A nonomino in the magnetic field B = 2

· · · ■
■ ■ ■ ■
■ ■ ■ ·
■ · · ·

These unit squares have the origin at the picture's lower left corner. Bound the lowest eigenvalue λ₁ of the continuum (−i∇ − A)², with curl A = B and hard walls.

Bounds, including that on |A|, are rounded outwards (lower ones down, upper ones up). Percentages come from the printed bounds.

The flux is 2×9/2π = 2.86 quanta. Take A = B(0.1x − 0.5y + 0.9, 0.5x − 0.1y − 0.7).

hull corner | A/B | squared
(0, 3) | (−0.6, −1) | 1.36
(0, 0) | (0.9, −0.7) | 1.3
(1, 0) | (1, −0.2) | 1.04
(3, 1) | (0.7, 0.7) | 0.98
(4, 2) | (0.3, 1.1) | 1.3
(4, 4) | (−0.7, 0.9) | 1.3
(3, 4) | (−0.8, 0.4) | 0.8

So |A| ≤ 1.17B, and by the triangle inequality no √λₙ moves faster than 1.17 per unit of B. If the bound so carried for level n exceeds Ritz value n − 1, Lehmann–Goerisch restores tight lower bounds below n. Each step thus spends at least one level. At B = 0, where Lehmann–Goerisch starts the chain from Liu's bound on a higher level, 3.4198 ≤ λ₁ ≤ 3.4200. Each row carries one bound to the next field, checks it against the Ritz value below it, and encloses λ₁ there.

at the old B | new B | carried bound | Ritz | λ₁
λ₂₀ ≥ 38.48 | 0.02 | (√38.48 − 0.0234)² ≥ 38.19 | λ₁₉ ≤ 37.43 | 3.419 to 3.421
λ₁₉ ≥ 37.09 | 0.12 | (√37.09 − 0.117)² ≥ 35.67 | λ₁₈ ≤ 35.13 | 3.421 to 3.422
λ₁₈ ≥ 34.79 | 0.3 | (√34.79 − 0.2106)² ≥ 32.34 | λ₁₇ ≤ 31.81 | 3.428 to 3.429
λ₁₆ ≥ 30.99 | 0.36 | (√30.99 − 0.0702)² ≥ 30.21 | λ₁₅ ≤ 29.95 | 3.431 to 3.432
λ₁₅ ≥ 29.67 | 0.44 | (√29.67 − 0.0936)² ≥ 28.65 | λ₁₄ ≤ 28.21 | 3.437 to 3.438
λ₁₄ ≥ 28.01 | 0.64 | (√28.01 − 0.234)² ≥ 25.58 | λ₁₃ ≤ 25.39 | 3.457 to 3.458
λ₁₃ ≥ 25.13 | 0.66 | (√25.13 − 0.0234)² ≥ 24.89 | λ₁₂ ≤ 24.55 | 3.459 to 3.461
λ₁₂ ≥ 24.45 | 0.78 | (√24.45 − 0.1404)² ≥ 23.08 | λ₁₁ ≤ 22.86 | 3.475 to 3.476
λ₁₁ ≥ 22.68 | 0.94 | (√22.68 − 0.1872)² ≥ 20.93 | λ₁₀ ≤ 20.79 | 3.500 to 3.502
λ₁₀ ≥ 20.71 | 1.14 | (√20.71 − 0.234)² ≥ 18.63 | λ₉ ≤ 18.56 | 3.538 to 3.540
λ₉ ≥ 18.48 | 1.28 | (√18.48 − 0.1638)² ≥ 17.09 | λ₈ ≤ 16.97 | 3.569 to 3.570
λ₈ ≥ 16.90 | 1.44 | (√16.90 − 0.1872)² ≥ 15.39 | λ₇ ≤ 15.16 | 3.609 to 3.610
λ₇ ≥ 15.12 | 1.6 | (√15.12 − 0.1872)² ≥ 13.69 | λ₆ ≤ 13.49 | 3.653 to 3.654
λ₆ ≥ 13.44 | 1.8 | (√13.44 − 0.234)² ≥ 11.77 | λ₅ ≤ 11.69 | 3.714 to 3.715
λ₅ ≥ 11.62 | 1.92 | (√11.62 − 0.1404)² ≥ 10.68 | λ₄ ≤ 10.49 | 3.754 to 3.755
λ₄ ≥ 10.42 | 2 | (√10.42 − 0.0936)² ≥ 9.824 | λ₃ ≤ 9.089 | 3.78237 to 3.78262

After 16 steps with 1281 quintic functions (5.4 s), 3.78237 ≤ λ₁ ≤ 3.78262, a width of 0.069% of the magnetic shift, which is about 3.78262 − 3.4198 = 0.36282. Also 6.143 ≤ λ₂ ≤ 6.146 and 9.069 ≤ λ₃ ≤ 9.089. The Landau bound λ₁ ≥ B reaches 53% of λ₁, and the diamagnetic bound, which is the field-free 3.4198, reaches 90%. Uncertified, the field-free state has the position covariance C ≈ [0.336, 0.025; 0.025, 0.141], so its shift B² det C/tr C ≈ 0.392 in the best linear gauge is 1.08 times the true one.